H in a magnetic field of 2 and in a cavity of radius 2: a lower bound from the local energy, built term by term

An electron moves at distance r from a charge 1 fixed at the origin, and at distance ρ from the z axis. A magnetic field of strength 2 is parallel to z. In the symmetric gauge, and with spin left out, it adds 2²/8 times the squared distance from the axis. A hard wall confines it to r ≤ 2. E is the lowest level with angular momentum 0 about the z axis. In atomic units
  H = −∇²/2 + V, with V = ρ²/2 − 1/r.
A large variational calculation gives E ≈ 0.14598 (computed). The task is to prove a lower bound without a basis set.

The configurations are 0 ≤ ρ ≤ r ≤ 2. The lowest state is unique and has no nodes, so it is a function of r and ρ. With Δ = ∇²,
  |∇r|² = 1, |∇ρ|² = 1, ∇r·∇ρ = ρ/r, Δr = 2/r, Δρ = 1/ρ.

The local energy of φ = exp(−S) is
  W = Hφ/φ = V + ΔS/2 − |∇S|²/2.
For any state ψ of this form, integration by parts gives ⟨ψ|H − W|ψ⟩ = ∫|∇ψ − ψ∇φ/φ|²/2 ≥ 0, so E ≥ inf W (Barta's inequality). Here S must be finite inside the region. It may have cusps, but no kink across a surface, which would add a delta function to W. W is concave in the coefficients of S, so optimizing them is a convex problem with one constraint for each configuration, and only a few constraints are active. Adding a multiple of f to S changes W at the rate Δf/2 − ∇S·∇f. It can raise the best bound by at most its coefficient times the sum of these rates, weighted by the active constraints' Lagrange multipliers. Limits are for ε → 0⁺. Where W diverges, the constraint is that its leading coefficient is not negative, and the rates are those of that coefficient. The rates use the printed coefficients. Multipliers and optimized values are only computed. The multipliers add up to 1, apart from those where W diverges, and negligible ones are left out. “Proved” means that W ≥ the bound, with its denominators cleared, was verified rigorously for all configurations by Bernstein subdivision. Proved bounds are rounded down, and the gaps and their percentages come from the bounds and E as printed.

Start with S = αr + β ln(4 − r²), for which
  W = (α − 1)/r + ρ²/2 − 3β/(4 − r²) − 2βr²/(4 − r²)² − (α − 2βr/(4 − r²))²/2.
With β = −0.7 and α = 1, E ≥ −0.25 is proved, which leaves a gap of 0.40 to the computed E.
At the optimum, the active constraints are:
  (1) r = 1.26, ρ = 0 (along the axis): multiplier 1
  (2) r = ε, ρ = 0 (at the origin, along the axis): εW → α − 1, multiplier 0.92
Constraint (1) lies on ρ = 0, where
  W = (α − 1)/r − 3β/(4 − r²) − 2βr²/(4 − r²)² − (α − 2βr/(4 − r²))²/2.

Each new term comes from a scan of simple ones, with constants sized from the variational wave function. Every candidate in turn is added, with all the coefficients roughly optimized, and one is picked by how much of the gap it closes, with a penalty for a long Δf. The other candidates shown are sampled afterwards, favouring those that gain, but leaving out any that beat it or nearly tie. Pairs of the candidates shown are tried too, though some may be skipped. A pair is kept only if it looks clearly better than those tried that include the term picked and have no tiny coefficient. The search also tries dropping a term that it added earlier, or changing any constant in it. These tries are reported only when they are adopted.

Round 1. About 60 candidates are tried for a term γf, including these:
  f = ρ²/(2 + ρ), Δf = 4/(2 + ρ) − 5ρ/(2 + ρ)² + 2ρ²/(2 + ρ)³.
  f = ln(3 + r), Δf = 2/(r(3 + r)) − 1/(3 + r)².
  f = ρ²/(r(3 + r)), Δf = 4/(r(3 + r)) − 4ρ²/(r³(3 + r)) − 4ρ²/(r²(3 + r)²) + 2ρ²/(r(3 + r)³).
  f = r², Δf = 6.
  f = ρ²/(0.5 + ρ), Δf = 4/(0.5 + ρ) − 5ρ/(0.5 + ρ)² + 2ρ²/(0.5 + ρ)³.
  f = ρ², Δf = 4.
  f = ρ³/(0.3 + r), Δf = 9ρ/(0.3 + r) − 8ρ³/(r(0.3 + r)²) + 2ρ³/(0.3 + r)³.
With all the coefficients optimized again:
  f | rates at (1), (2) | weighted sum | best γ | bound
  ρ²/(2 + ρ) | 1, 0 | 1 | 0.47 | 0.02
  ln(3 + r) | −0.25, 0.33 | 0.054 | 2.0 | −0.13
  ρ²/(r(3 + r)) | 0.37, 0.67 | 0.99 | 0.34 | −0.15
  r² | −1.4, 0 | −1.4 | −0.084 | −0.15
  ρ²/(0.5 + ρ) | 4, 0 | 4 | 0.23 | −0.04
  ρ² | 2, 0 | 2 | 0.16 | 0.08
  ρ³/(0.3 + r) | 0, 0 | 0 | no gain (meaning under about 1% of what is left to gain)
Keep ρ², so that S = αr + β ln(4 − r²) + γρ².
With γ = 0.161, β = −0.69 and α = 1, E ≥ 0.075 is proved, which leaves a gap of 0.071.
At the optimum, the active constraints are:
  (1) r = 0.93, ρ = 0.93 (perpendicular to the axis): multiplier 0.55
  (2) r = 1.27, ρ = 0 (along the axis): multiplier 0.42
  (3) r = 1.56, ρ = 1.56 (perpendicular to the axis): multiplier 0.03
  (4) r = ε, ρ = 0 (at the origin, along the axis): εW → α − 1, multiplier 0.81
Constraint (1) lies on r = ρ, where
  W = (α − 1)/ρ + 2γ + ρ²/2 − 3β/(4 − ρ²) − 2βρ²/(4 − ρ²)² − (α + 2γρ − 2βρ/(4 − ρ²))²/2.

Round 2. About 60 candidates are tried for a term δf, including these:
  f = ln(0.3 + r), Δf = 2/(r(0.3 + r)) − 1/(0.3 + r)².
  f = rρ²/(0.3 + r²), Δf = 4r/(0.3 + r²) + 6ρ²/(r(0.3 + r²)) − 18rρ²/(0.3 + r²)² + 8r³ρ²/(0.3 + r²)³.
  f = ρ, Δf = 1/ρ. It makes εW → δ/2 at r = 1, ρ = ε, so δ ≥ 0.
  f = ρ⁴/(0.3 + r)², Δf = 16ρ²/(0.3 + r)² − 20ρ⁴/(r(0.3 + r)³) + 6ρ⁴/(0.3 + r)⁴.
  f = ln(0.3 + r²), Δf = 6/(0.3 + r²) − 4r²/(0.3 + r²)².
  f = ρ²/(2 + r²), Δf = 4/(2 + r²) − 14ρ²/(2 + r²)² + 8r²ρ²/(2 + r²)³.
  f = ρ²/(3 + r)², Δf = 4/(3 + r)² − 12ρ²/(r(3 + r)³) + 6ρ²/(3 + r)⁴.
With all the coefficients optimized again:
  f | rates at (1), (2), (3), (4) | weighted sum | best δ | bound
  ln(0.3 + r) | −0.85, −0.81, −1.3, 3.3 | 1.8 | 0.024 | 0.105
  rρ²/(0.3 + r²) | −1.5, 1.3, −3.0, 0 | −0.37 | −0.047 | 0.086
  ρ | −1.2, +∞, −2.6, +∞ | +∞ | no gain
  ρ⁴/(0.3 + r)² | −1.0, 0, −6.1, 0 | −0.73 | −0.0024 | 0.078
  ln(0.3 + r²) | −1.4, −1.6, −2.8, 0 | −1.5 | −0.020 | 0.104
  ρ²/(2 + r²) | −0.69, 0.55, −1.1, 0 | −0.18 | −0.087 | 0.085
  ρ²/(3 + r)² | −0.11, 0.11, −0.27, 0 | −0.022 | −0.68 | 0.084
Keep ln(0.3 + r), so that S = αr + β ln(4 − r²) + γρ² + δ ln(0.3 + r).
With δ = 0.024, γ = 0.151, β = −0.779 and α = 0.925, E ≥ 0.104 is proved, which leaves a gap of 0.042.
At the optimum, the active constraints are:
  (1) r = 0.57, ρ = 0.57 (perpendicular to the axis): multiplier 0.66
  (2) r = 1.26, ρ = 0 (along the axis): multiplier 0.24
  (3) r = 1.68, ρ = 1.68 (perpendicular to the axis): multiplier 0.08
  (4) r = 0.1, ρ = 0.1 (perpendicular to the axis): multiplier 0.02

Round 3. About 55 candidates are tried for a term ηf, including these:
  f = ρ. It makes εW → η/2 at r = 1, ρ = ε, so η ≥ 0.
  f = rρ²/(2 + r²), Δf = 4r/(2 + r²) + 6ρ²/(r(2 + r²)) − 18rρ²/(2 + r²)² + 8r³ρ²/(2 + r²)³.
  f = rρ²/(0.3 + r²).
  f = r³, Δf = 12r.
  f = ρ⁴/(0.3 + r)⁴, Δf = 16ρ²/(0.3 + r)⁴ − 40ρ⁴/(r(0.3 + r)⁵) + 20ρ⁴/(0.3 + r)⁶.
  f = r²/(3 + r), Δf = 6/(3 + r) − 6r/(3 + r)² + 2r²/(3 + r)³.
  f = ρ⁴/(3 + r)⁴, Δf = 16ρ²/(3 + r)⁴ − 40ρ⁴/(r(3 + r)⁵) + 20ρ⁴/(3 + r)⁶.
With all the coefficients optimized again:
  f | rates at (1), (2), (3), (4) | weighted sum | best η | bound
  ρ | −0.49, +∞, −3.4, 3.9 | +∞ | no gain
  rρ²/(2 + r²) | 0.42, 0.70, −3.5, 0.23 | 0.17 | 0.13 | 0.119
  rρ²/(0.3 + r²) | −0.114, 1.34, −3.88, 1.42 | −0.036 | no gain
  r³ | 2.1, −0.79, −21, 0.57 | −0.47 | −0.011 | 0.108
  ρ⁴/(0.3 + r)⁴ | −1.1, 0, −1.0, 1.3 | −0.78 | −0.015 | 0.114
  r²/(3 + r) | 0.31, −0.37, −1.7, 0.87 | −0.0028 | no gain
  ρ⁴/(3 + r)⁴ | 0.0049, 0, −0.081, 0.00075 | −0.0032 | −1.7 | 0.109
Keep rρ²/(2 + r²), so that S = αr + β ln(4 − r²) + γρ² + δ ln(0.3 + r) + ηrρ²/(2 + r²).
With η = 0.13, δ = 0.05, γ = 0.11, β = −0.775 and α = 0.8956, E ≥ 0.118 is proved, which leaves a gap of 0.028.
At the optimum, the active constraints are:
  (1) r = 1.14, ρ = 0 (along the axis): multiplier 0.33
  (2) r = 0.87, ρ = 0.87 (perpendicular to the axis): multiplier 0.24
  (3) r = 0.32, ρ = 0.32 (perpendicular to the axis): multiplier 0.23
  (4) r = 1.6, ρ = 1.6 (perpendicular to the axis): multiplier 0.11
  (5) r = 0.32, ρ = 0 (along the axis): multiplier 0.09

Round 4. About 55 candidates are tried for a term ζf, including these:
  f = ρ⁶, Δf = 36ρ⁴.
  f = ρ⁴, Δf = 16ρ².
  f = ρ⁶/r⁵, Δf = 36ρ⁴/r⁵ − 40ρ⁶/r⁷.
  f = ρ⁴/(2 + r²), Δf = 16ρ²/(2 + r²) − 22ρ⁴/(2 + r²)² + 8r²ρ⁴/(2 + r²)³.
With all the coefficients optimized again:
  f | rates at (1), (2), (3), (4), (5) | weighted sum | best ζ | bound
  ρ⁶ | 0, 5.4, 0.16, −79, 0 | −7.4 | −0.00076 | 0.1235
  ρ⁴ | 0, 1.8, 0.66, −31, 0 | −2.8 | −0.0029 | 0.1241
  ρ⁶/r⁵ | 0, −3.9, −7.4, −4.4, 0 | −3.1 | no gain
  ρ⁴/(2 + r²) | 0, 0.10, 0.29, −6.4, 0 | −0.61 | −0.013 | 0.1224
Keep ρ⁴, so that S = αr + β ln(4 − r²) + γρ² + δ ln(0.3 + r) + ηrρ²/(2 + r²) + ζρ⁴.
With ζ = −0.003, η = 0.14, δ = 0.07, γ = 0.108, β = −0.824 and α = 0.865, E ≥ 0.123 is proved, which leaves a gap of 0.023.
At the optimum, the active constraints are:
  (1) r = 1.28, ρ = 0.85 (at 42° to the axis): multiplier 0.49
  (2) r = 0.37, ρ = 0.37 (perpendicular to the axis): multiplier 0.4
  (3) r = 0.35, ρ = 0.02 (at 3° to the axis): multiplier 0.07
  (4) r = 1.65, ρ = 1.65 (perpendicular to the axis): multiplier 0.04

Round 5. Try other constants in the term ln(0.3 + r), written as ln(k + r):
  k = 0.05: 0.1147
  k = 0.1: 0.1171
  k = 1: 0.1320
  k = 2: 0.1336
Keep k = 2, so that S = αr + β ln(4 − r²) + γρ² + δ ln(2 + r) + ηrρ²/(2 + r²) + ζρ⁴.
With ζ = −0.005, η = 0.13, δ = 0.7, γ = 0.104, β = −0.899 and α = 0.6516, E ≥ 0.1333 is proved, which leaves a gap of 0.013.
At the optimum, the active constraints are:
  (1) r = 0.79, ρ = 0.68 (at 59° to the axis): multiplier 0.67
  (2) r = 0.23, ρ = 0 (along the axis): multiplier 0.14
  (3) r = 1.19, ρ = 0.62 (at 31° to the axis): multiplier 0.13
  (4) r = 1.7, ρ = 1.46 (at 59° to the axis): multiplier 0.06

Round 6. About 55 candidates are tried for a term κf, including these:
  f = ρ⁴/(3 + r)², Δf = 16ρ²/(3 + r)² − 20ρ⁴/(r(3 + r)³) + 6ρ⁴/(3 + r)⁴.
  f = ρ²/(r(3 + r)).
  f = ρ⁴/(3 + r)⁴.
  f = rρ²/(1 + r²), Δf = 4r/(1 + r²) + 6ρ²/(r(1 + r²)) − 18rρ²/(1 + r²)² + 8r³ρ²/(1 + r²)³.
  f = ρ²/(0.2 + ρ), Δf = 4/(0.2 + ρ) − 5ρ/(0.2 + ρ)² + 2ρ²/(0.2 + ρ)³.
  f = ρ²/(0.3 + r²), Δf = 4/(0.3 + r²) − 14ρ²/(0.3 + r²)² + 8r²ρ²/(0.3 + r²)³.
With all the coefficients optimized again:
  f | rates at (1), (2), (3), (4) | weighted sum | best κ | bound
  ρ⁴/(3 + r)² | 0.11, 0, 0.11, −1.1 | 0.022 | 0.11 | 0.1344
  ρ²/(r(3 + r)) | −0.17, 2.7, 0.15, −0.42 | 0.26 | 0.0029 | 0.1339
  ρ⁴/(3 + r)⁴ | 0.0052, 0, 0.0058, −0.041 | 0.0018 | 0.47 | 0.1340
  rρ²/(1 + r²) | 0.037, 0.44, 0.26, −3.0 | −0.060 | −0.016 | 0.1342
  ρ²/(0.2 + ρ) | −0.51, 10, −0.17, −3.1 | 0.85 | no gain
  ρ²/(0.3 + r²) | −0.85, 5.7, 0.47, −0.46 | 0.26 | 0.020 | 0.1360
Keep ρ²/(0.3 + r²), so that S = αr + β ln(4 − r²) + γρ² + δ ln(2 + r) + ηrρ²/(2 + r²) + ζρ⁴ + κρ²/(0.3 + r²).
With κ = 0.02, ζ = −0.004, η = 0.32, δ = 0.83, γ = 0.025, β = −0.931 and α = 0.593, E ≥ 0.1358 is proved, which leaves a gap of 0.010.

In all, S = 0.593r − 0.931 ln(4 − r²) + 0.025ρ² + 0.83 ln(2 + r) + 0.32rρ²/(2 + r²) − 0.004ρ⁴ + 0.02ρ²/(0.3 + r²)
gives E ≥ 0.1358. The gap is 2.6% of the first one. Optimized, all the terms give 0.1360, and leaving out one that was added earlier would give:
  without ρ²: 0.1359
  without ln(2 + r): 0.088
  without rρ²/(2 + r²): 0.1293
  without ρ⁴: 0.1332